Density-matrix conditions for an eight-dot piece of the triangular lattice in the extended Hubbard model

The dots, with one orbital each, lie on a triangular grid:

   1   2   3
 4   5       6
       7   8

The 10 nearest-neighbour bonds are 1–2–3, 4–5, 7–8, 1–4, 1–5, 2–5, 3–6, 5–7 and 6–8. The Hamiltonian is H = −t Σ hᵢⱼ + U Σ nᵢ↑nᵢ↓ + Σ Vᵢⱼnᵢnⱼ, where hᵢⱼ = Σσ (c†ᵢσ cⱼσ + h.c.) hops along a bond. Here t = 1 and U = 6, so energies are in units of t. The last sum has each pair of dots once. At r spacings apart, Vᵢⱼ is 2/r rounded to 0.01.

We bound E₀, the lowest energy of this finite lattice model with six electrons and any spin, by minimizing ⟨H⟩ under conditions that every two-electron density matrix obeys. The dual solutions are verified in interval arithmetic.

Bounds are rounded outwards (lower ones down, upper ones up). Gaps, gains and their percentages come from the printed numbers, and those marked ≤ are rounded up.

The one-electron levels are −2.800, −1.564, −1.038, −0.087, 0.652, 1.259, 1.459 and 2.119, so six free electrons close a shell below a gap of 0.951. The best determinant found, which breaks spin symmetry with |n↑ − n↓| up to 0.78, gives E₀ ≤ 13.088 and a Lanczos vector of spin 0 over 3136 determinants gives E₀ ≤ 12.089, a correlation energy of 0.999.

Averaged over spin rotations, the one- and two-electron density matrices have 1108 distinct entries, which fix ⟨H⟩ and are tied by ⟨Σnᵢ⟩ = 6 and ⟨c†c(Σnᵢ − 6)⟩ = 0. Condition D asks for ⟨A†A⟩ ≥ 0 for every combination A of products cc, which gives blocks of 36 singlet and 28 triplet pairs. Alone, it lets all 15 electron pairs take the ground state of two electrons with the one-body terms divided by 5. That energy is at least 0.0511 for a singlet and 0.0593 for a triplet, so E₀ ≥ 15×(0.0511) = 0.7665. This puts 3.49 electrons in one orbital.

Q does the same for c†c†, and G for c†c less a constant, with 64 charge and 64 spin operators. T1 and T2 ask for ⟨A†A + AA†⟩ ≥ 0 with A made of ccc or of c†cc, in which three-electron terms cancel. Here their terms lie on at most two dots or on one of the 13 connected triples.

conditions | largest block | seconds | E₀ ≥ | gap/correlation energy
DQ | 36 | 0.8 | 9.688 | 240%
DG | 64 | 1.1 | 11.655 | 43%
DQG | 64 | 1.9 | 11.725 | 36%
DQG + T1 | 82 | 2.7 | 11.840 | 25%
DQG + T2 terms within a bond | 68 | 2.2 | 11.725 | 36%
DQG + T2 terms on any two dots | 176 | 3.1 | 11.812 | 28%
DQG + T1 + T2 | 254 | 6.1 | 11.934 | 16%

The optima found violate the missing conditions by these lowest eigenvalues, for A with a unit vector of coefficients over distinct products of spin orbitals.

optimum | Q (singlet, triplet) | G (charge, spin) | T1 (spin ½, 3/2) | T2 (spin ½, 3/2)
D | −2.0, −2.0 | −5.8, −7.0 | −1.9, −0.57 | −4.3, −4.2
DQ | imposed | −1.4, −0.80 | −0.46, −0.31 | −1.4, −0.57
DG | −0.089, ≥ 0 | imposed | −0.061, −0.0051 | −0.068, −0.016
DQG | imposed | imposed | −0.030, −0.0036 | −0.035, −0.017
DQG + T1 | imposed | imposed | imposed | −0.015, −0.014

A most violated T2 operator at the DQG optimum has 15%, 60% and 25% of its weight on one, two and three dots. Of the 0.209 that T1 and T2 gain together, T1 alone brings 55% and T2 within bonds 0%. Taking one block out of DQG lowers its unrounded bound by 1.864 for G's charge block, 0.589 for D's singlets, 0.256 for G's spin block, 0.069 for Q's singlets and 0.044 for D's triplets, and by under 0.001 for Q's triplets. Some of the uncertified optimal moments compare with the trial state's as follows.

moment | DQ | DQG | all five | trial state
⟨n₁⟩ | 0.790 | 0.707 | 0.710 | 0.708
⟨n₂⟩ | 0.521 | 0.641 | 0.618 | 0.610
⟨n₃⟩ | 0.801 | 0.840 | 0.845 | 0.856
⟨n₄⟩ | 0.852 | 0.855 | 0.846 | 0.820
⟨n₅⟩ | 0.487 | 0.459 | 0.457 | 0.432
⟨n₁↑n₁↓⟩ | 0.011 | 0.046 | 0.054 | 0.059
⟨n₂↑n₂↓⟩ | 0.002 | 0.025 | 0.034 | 0.039
⟨n₃↑n₃↓⟩ | 0.003 | 0.056 | 0.074 | 0.091
⟨n₄↑n₄↓⟩ | 0.012 | 0.054 | 0.059 | 0.063
⟨n₅↑n₅↓⟩ | 0.003 | 0.017 | 0.022 | 0.023
⟨h₁₂⟩ | 0.544 | 0.855 | 0.846 | 0.826
⟨h₁₄⟩ | 0.492 | 1.056 | 1.081 | 1.148
⟨h₁₅⟩ | 0.472 | 0.923 | 0.925 | 0.919
⟨h₂₃⟩ | 0.660 | 0.954 | 1.002 | 1.077
⟨h₂₅⟩ | 0.553 | 0.554 | 0.525 | 0.439
⟨S₁·S₂⟩ | −0.051 | −0.139 | −0.121 | −0.108
⟨S₁·S₄⟩ | −0.096 | −0.236 | −0.242 | −0.251
⟨S₁·S₅⟩ | −0.071 | −0.121 | −0.111 | −0.097
⟨S₂·S₃⟩ | −0.043 | −0.187 | −0.180 | −0.187
natural occupation 2 | 1.115 | 1.780 | 1.794 | 1.806
natural occupation 3 | 0.988 | 1.498 | 1.564 | 1.726
natural occupation 4 | 0.967 | 0.407 | 0.357 | 0.253
natural occupation 5 | 0.632 | 0.194 | 0.174 | 0.143

As the electron number N varies, the first three rungs give these lower bounds.

N | best determinant | trial spin | E₀ ≤ | DQ | DG | DQG | last gap/correlation energy
2 | −3.48481 | 0 | −3.68494 | −3.68495 | −3.68495 | −3.68495 | ≤0.01%
3 | −2.295 | 1/2 | −2.678 | −2.918 | −2.724 | −2.712 | 8.9%
4 | 0.721 | 0 | 0.164 | −0.430 | 0.088 | 0.094 | 13%
5 | 5.884 | 1/2 | 5.114 | 3.869 | 4.850 | 4.889 | 29%
6 | 13.088 | 0 | 12.089 | 9.688 | 11.655 | 11.725 | 36%
7 | 21.802 | 1/2 | 20.952 | 16.995 | 20.530 | 20.585 | 43%
8 | 33.599 | 0 | 32.607 | 25.689 | 31.832 | 32.074 | 54%